Moment bounds for two spin-3/2 ions joined by a ligand at 120°

The cluster has eight orbitals and 10 electrons, with model parameters in eV:
- ions A and B: orbitals d₁, d₂ and d₃ at ε = −4.8; U = 4, J = 0.8
- ligand L: orbitals x and y at ε = −6; U = 4, J = 1.2
Each atom has Σ εᵢnᵢ + U Σ nᵢ↑nᵢ↓, plus Kanamori's (U − 5J/2)nᵢnⱼ − 2J Sᵢ·Sⱼ + J(c†ᵢ↑c†ᵢ↓cⱼ↓cⱼ↑ + h.c.) for each pair of its orbitals. The hopping −t Σσ (c†ᵢσ cⱼσ + h.c.) has t = 0.87 for A(d₁)–L(x); t = −0.87 for B(d₁)–L(x); t = 0.5 for A(d₁)–L(y) and B(d₁)–L(y).

E(S) is this finite model's lowest energy with total spin S, measured from −31.2 eV, the rounded minimum without hopping. Do high-degree operators on single atoms or bilinears between atoms give the better lower bound?

Bounds are rounded outwards (lower ones down, upper ones up). Gaps and percentages come from the printed numbers, and those marked ≤ are rounded up.

Writing n(s) for n electrons with spin s, the interacting atoms have these lowest energies at and near their fillings:
- A and B: 2(0) at −6.4; 2(1) at −8; 3(1/2) at −7.2; 3(3/2) at −9.6; 4(0) at −4; 4(1) at −5.6
- L: 2(0) at −9.2; 2(1) at −11.6; 3(1/2) at −12; 4(0) at −12

Without hopping, a lowest state has 3(3/2) on A, 4(0) on L and 3(3/2) on B, at −9.6 − 12 − 9.6. With it, numerical eigenvectors give E(0) ≤ −0.47778, E(1) ≤ −0.47628, E(2) ≤ −0.47324 and E(3) ≤ −0.4686. For certified lower bounds we minimize ⟨H⟩ over symmetric moments that make ⟨X†Y⟩ positive semidefinite for X and Y in one list for the whole cluster, in a state annihilated by Σnᵢ − 10, by the total Sᶻ − S and S⁺, and by operators that lead to an impossible sector. The list always has 1, c, c† and the bilinears within each atom.

One route adds the bilinears between atoms, which gives the D, Q and G conditions. The other makes each interacting atom's density matrix positive, and adds the spin-½ parts of its cubic operators c†cc and quintic ones c†c†ccc, with adjoints, in which just one orbital, a hopping one, appears an odd number of times. For example, with A's orbitals numbered in order, the commutator of c₁↑ with that atom's energy is −4.8c₁↑ + 4n₁↓c₁↑ + 1.6n₂↑c₁↑ + 2.4n₂↓c₁↑ − 0.8S⁻₂c₁↓ + 0.8c†₁↓c₂↓c₂↑ + 1.6n₃↑c₁↑ + 2.4n₃↓c₁↑ − 0.8S⁻₃c₁↓ + 0.8c†₁↓c₃↓c₃↑. Spin dressing adds Sᶻc↑ + S⁻c↓, with an ion's spin and another atom's hopping electron.

constraints | moments for each S | seconds | E(0) ≥ | E(1) ≥ | E(2) ≥ | gap/|E(0)|
atomic density matrices | 125, 249, 249 | 0.9 | −0.716 | −0.669 | −0.577 | 50%
those + cubic | 245, 489, 489 | 1.6 | −0.4959 | −0.4939 | −0.4866 | 3.8%
those + cubic + quintic | 885, 1769, 1769 | 18 | −0.4944 | −0.4928 | −0.4852 | 3.5%
DQG | 159, 364, 364 | 0.8 | −0.47822 | −0.47669 | −0.47326 | 0.092%
DQG + atomic density matrices | 201, 447, 447 | 2.0 | −0.47818 | −0.47667 | −0.47326 | 0.084%
both routes | 921, 1887, 1887 | 25 | −0.47788 | −0.47665 | −0.47326 | 0.021%
both + spin dressing | 1124, 2343, 2343 | 46 | −0.47783 | −0.47638 | −0.47326 | ≤0.02%

For the singlet, which hopping takes down to −0.478 eV, DQG ends within 0.44 meV, while the atomic route leaves 16.62 meV. The trial states put the triplet 1.5 meV above the singlet, and the table proves at least 1.4 meV. These are some uncertified optimal moments for S = 0, each rounded on its own, where a hop is Σσ (c†c + h.c.).

mean of | first row | with cubic | DQG | last row | trial state, symmetrized
electrons in A(d₁) | 1.000 | 1.023 | 1.053 | 1.053 | 1.053
electrons in A(d₂) | 1.040 | 1.018 | 1.000 | 1.000 | 1.000
electrons in L(x) | 1.844 | 1.911 | 1.918 | 1.918 | 1.919
electrons in L(y) | 1.995 | 1.972 | 1.976 | 1.976 | 1.976
electrons in B(d₁) | 1.000 | 1.023 | 1.053 | 1.053 | 1.053
electrons in B(d₂) | 1.040 | 1.018 | 1.000 | 1.000 | 1.000
spin squared on A | 3.609 | 3.643 | 3.655 | 3.656 | 3.656
spin squared on B | 3.610 | 3.643 | 3.655 | 3.656 | 3.656
hop A(d₁)–L(x) | 0.758 | 0.428 | 0.407 | 0.405 | 0.405
hop A(d₁)–L(y) | 0.039 | 0.230 | 0.203 | 0.206 | 0.206
hop L(x)–B(d₁) | −0.758 | −0.428 | −0.407 | −0.405 | −0.405
hop L(y)–B(d₁) | 0.039 | 0.230 | 0.203 | 0.206 | 0.206
spin product of A and B | −3.549 | −3.599 | −3.616 | −3.617 | −3.617

Scaling every hopping changes the comparison as follows.

S | factor | E(S) ≤ | with cubic | gap | DQG | gap
0 | 0.25 | −0.031352 | −0.031441 | 0.28% | −0.031355 | ≤0.01%
0 | 0.5 | −0.12409 | −0.1255 | 1.1% | −0.12413 | ≤0.04%
0 | 2 | −1.7053 | −1.870 | 9.7% | −1.7108 | 0.32%
0 | 4 | −5.3288 | −6.163 | 16% | −5.473 | 2.7%
1 | 0.25 | −0.031344 | −0.031432 | 0.28% | −0.031348 | ≤0.02%
1 | 0.5 | −0.12398 | −0.1253 | 1.1% | −0.12402 | ≤0.04%
1 | 2 | −1.6914 | −1.855 | 9.7% | −1.6964 | 0.30%
1 | 4 | −5.3462 | −6.126 | 15% | −5.552 | 3.8%
2 | 0.25 | −0.031330 | −0.031398 | 0.22% | −0.031331 | ≤0.01%
2 | 0.5 | −0.12375 | −0.1248 | 0.85% | −0.12376 | ≤0.01%
2 | 2 | −1.66209 | −1.786 | 7.5% | −1.66217 | ≤0.01%
2 | 4 | −5.4562 | −5.911 | 8.3% | −5.4813 | 0.46%